A moment bootstrap for the extended Hubbard model on the diamond chain at n = 1

Spin-½ electrons move on an infinite one-dimensional lattice with sites A, B and C in each cell. Each cell's bonds, with the far end's cell offset in brackets, are A–B, A–C, B–A(1), C–A(1). Coordination numbers are 4 for A, and 2 for B and C.

  H = Σ_bonds [−t T_ij + V q_i q_j] + Σ_sites (U/2) q_i²,

with T_ij = Σ_σ (c†_iσ c_jσ + h.c.) and q_i = n_i − 1. Here t = 1, V = 1 and U = 8. There is n = 1 electron per site, and e is the ground-state energy per site. Which families of operators raise the lower bound on e most?

Bounds on e are rounded outwards (lower ones down, upper ones up). Gaps and percentages come from the rounded bounds.

For any operators O_a, the matrix ⟨O_a† O_b⟩ is positive semidefinite. The expectation values (moments) of a ground state averaged over the symmetries of H, particle–hole included, obey this. So the least energy of all symmetric moments that do, and that have the given density, is a lower bound, which a sum of squares certifies. Sites are named by position, so B1 is site B of cell 1. The equations of motion
  [c↑(A1), H] = −[c↑(B0) + c↑(C0) + c↑(B1) + c↑(C1)] + 8(n↓(A1) − ½) c↑(A1) + [q(B0) + q(C0) + q(B1) + q(C1)] c↑(A1),
  [c↑(B0), H] = −[c↑(A0) + c↑(A1)] + 8(n↓(B0) − ½) c↑(B0) + [q(A0) + q(A1)] c↑(B0)
suggest which O to try.

Positive density matrices on single bonds, kept throughout, give e ≥ −1.6481. At that optimum the amplitudes g = ⟨c†_i↑ c_j↑⟩ around site A have Σg² = 4 × 0.4472² ≈ 0.800, above Pauli's limit ⟨n↑⟩(1 − ⟨n↑⟩) = 0.500 × 0.500 ≈ 0.250. Operators are taken from windows: those of radius 0 to 6, counted in bonds, around the site A0 hold 1, 5, 7, 11, 13, 17 and 19 sites. Taking as O every c_i and c†_i in the largest window gives −1.0653. That optimum has Σg² = 4 × 0.227² ≈ 0.206. The site is empty, spin up, spin down or doubly occupied with probabilities 0.02724, 0.47276, 0.47276 and 0.02724, for which Cauchy–Schwarz allows 0.47276(√0.02724 + √0.02724)² ≈ 0.052, so no state has these moments. Adding b_iσ = (2n_i,−σ − 1)c_iσ gives −0.6190. With windows of radius 0, 1, 2, 3, 5 and 6 this bound is −1.6481, −0.7390, −0.6334, −0.6210, −0.6191 and −0.6190.

Upper bounds come from trial states. Uncorrelated sites, filled at random so as to minimize just the on-site terms, have energy 0. A Hartree–Fock state (local spins up to 0.46, a net spin of 0.17 per site) gives e ≤ −0.3565. Matrix-product states of bond dimension 16 and 40 give e ≤ −0.4106 and −0.4110, the last with Sᶻ = 1/2 per cell. A gap is the distance from a lower bound to −0.4110, relative to the energy 0.4110 gained over the uncorrelated sites.

Each round now tries every remaining family and keeps the best. One-site operators fill the window of radius 4, and the others that of radius 3, which has 12 bonds. Here a pair i, j is a bond; a triple i, j, k is any three connected sites; l is two bonds from i; S is the spin. Adjoints and all spin components are included. The 4-site ρ is the density matrix of the sites A0 B0 C0 A1. A ground state also has ⟨[H, O]⟩ = 0, which is tried for number-conserving O of low degree whose equation needs no new moments. Trials above a size limit were skipped. Each entry is the rise of the rounded lower bound, in percent of the distance 0.2080 from −0.6190 to the upper bound, and 0 stands for anything under 0.05.
family | new moments at first | round 1 | round 2 | round 3 | round 4 | round 5
{n_i, n_i², S_i, c†_i c_j} | 114 | 12.6 | 5.2 | 0.2 | 0.5 | 0.3
{c_i c_i, c_i c_j} | 44 | 0 | 0 | 0 | 0 | 0
q_i c_j | 69 | 35.9 | 17.5 | 2.4 | 1.0 | not tried
S_i c_j | 84 | 56.9 | kept | kept | kept | kept
c†_i c_j c_j | 69 | 3.0 | 0.1 | 1.0 | 0.5 | not tried
S_i S_j | 40 | 0 | 0 | 0 | 0 | 0
S_i b_j | 84 | 42.8 | 16.9 | 6.8 | kept | kept
c†_i c_j c_k | 656 | 11.9 | 7.8 | 4.3 | 3.0 | kept
c†_i c_l | 118 | 0 | 0 | 0 | 0 | 0
S_i c_l | 117 | 22.5 | 8.3 | 3.2 | 2.7 | not tried
4-site ρ | 156 | 47.7 | 25.2 | kept | kept | kept
⟨[H, O]⟩ = 0 | 0 | no equations | no equations | no equations | no equations | 0
Once 4-site ρ is in, the gain from c†_i c_j c_j grows from 0.1% to 1.0%.

In the ladder each row adds to those above it. The last columns are some uncertified means at one optimum. Sums and limits use their unrounded values.
added | moments | largest matrix | seconds for this solve alone | lower bound | gap | q_i² on A | q_i² on B and C | T_ij | q_i q_j | S_i·S_j | Σg² | its Cauchy–Schwarz limit
bonds only | 8 | 4 | <0.1 | −1.6481 | 301% | 0.276 | 0.276 | 1.789 | −0.276 | −0.543 | 0.800 | 0.200
c_i | 13 | 19 | <0.1 | −1.0653 | 159% | 0.054 | 0.054 | 0.908 | −0.054 | −0.709 | 0.206 | 0.052
b_i | 35 | 38 | <0.1 | −0.6190 | 51% | 0.170 | 0.085 | 0.719 | −0.085 | −0.451 | 0.129 | 0.141
S_i c_j | 119 | 62 | <0.1 | −0.5006 | 22% | 0.168 | 0.093 | 0.648 | −0.082 | −0.306 | 0.105 | 0.139
4-site ρ | 265 | 62 | 0.4 | −0.4482 | 9.1% | 0.145 | 0.080 | 0.601 | −0.040 | −0.300 | 0.090 | 0.124
S_i b_j | 393 | 86 | 0.5 | −0.4340 | 5.6% | 0.142 | 0.079 | 0.587 | −0.038 | −0.313 | 0.086 | 0.122
c†_i c_j c_k | 1498 | 218 | 7 | −0.4278 | 4.1% | 0.139 | 0.077 | 0.577 | −0.036 | −0.306 | 0.083 | 0.120
{n_i, n_i², S_i, c†_i c_j} | 1559 | 218 | 7 | −0.4272 | 3.9% | 0.139 | 0.076 | 0.577 | −0.035 | −0.306 | 0.083 | 0.120
A spin with four neighbours has Σ_j S_i·S_j ≥ −1.5. In the row 'b_i', site A holds a spin with probability 0.830, which allows −1.245, yet the sum is −1.804. The later rows respect this to 0.01 at that site.

From the bound −0.4272 after round 5, leaving out c_i costs 0.0346; S_i c_j costs 0.0222; b_i costs 0.0216; S_i b_j costs 0.0088; c†_i c_j c_k costs 0.0058; 4-site ρ costs 0.0057; {n_i, n_i², S_i, c†_i c_j} costs 0.0006.

The gap 0.0162 of the best bound splits among the terms of H by the difference of their uncertified means:
term | coefficient per site | mean in the bound | in the best trial state | part of the gap
q_i² on A | 4/3 | 0.13897 | 0.13242 | −0.0087
q_i² on B and C | 8/3 | 0.07621 | 0.07144 | −0.0127
T_ij | −4/3 | 0.57705 | 0.55170 | 0.0338
q_i q_j | 4/3 | −0.03471 | −0.03188 | 0.0038

Result: −0.4272 ≤ e ≤ −0.4110, a gap of 3.9%. The best mean-field energy found, −0.3565, is too high by 0.0545 to 0.0707.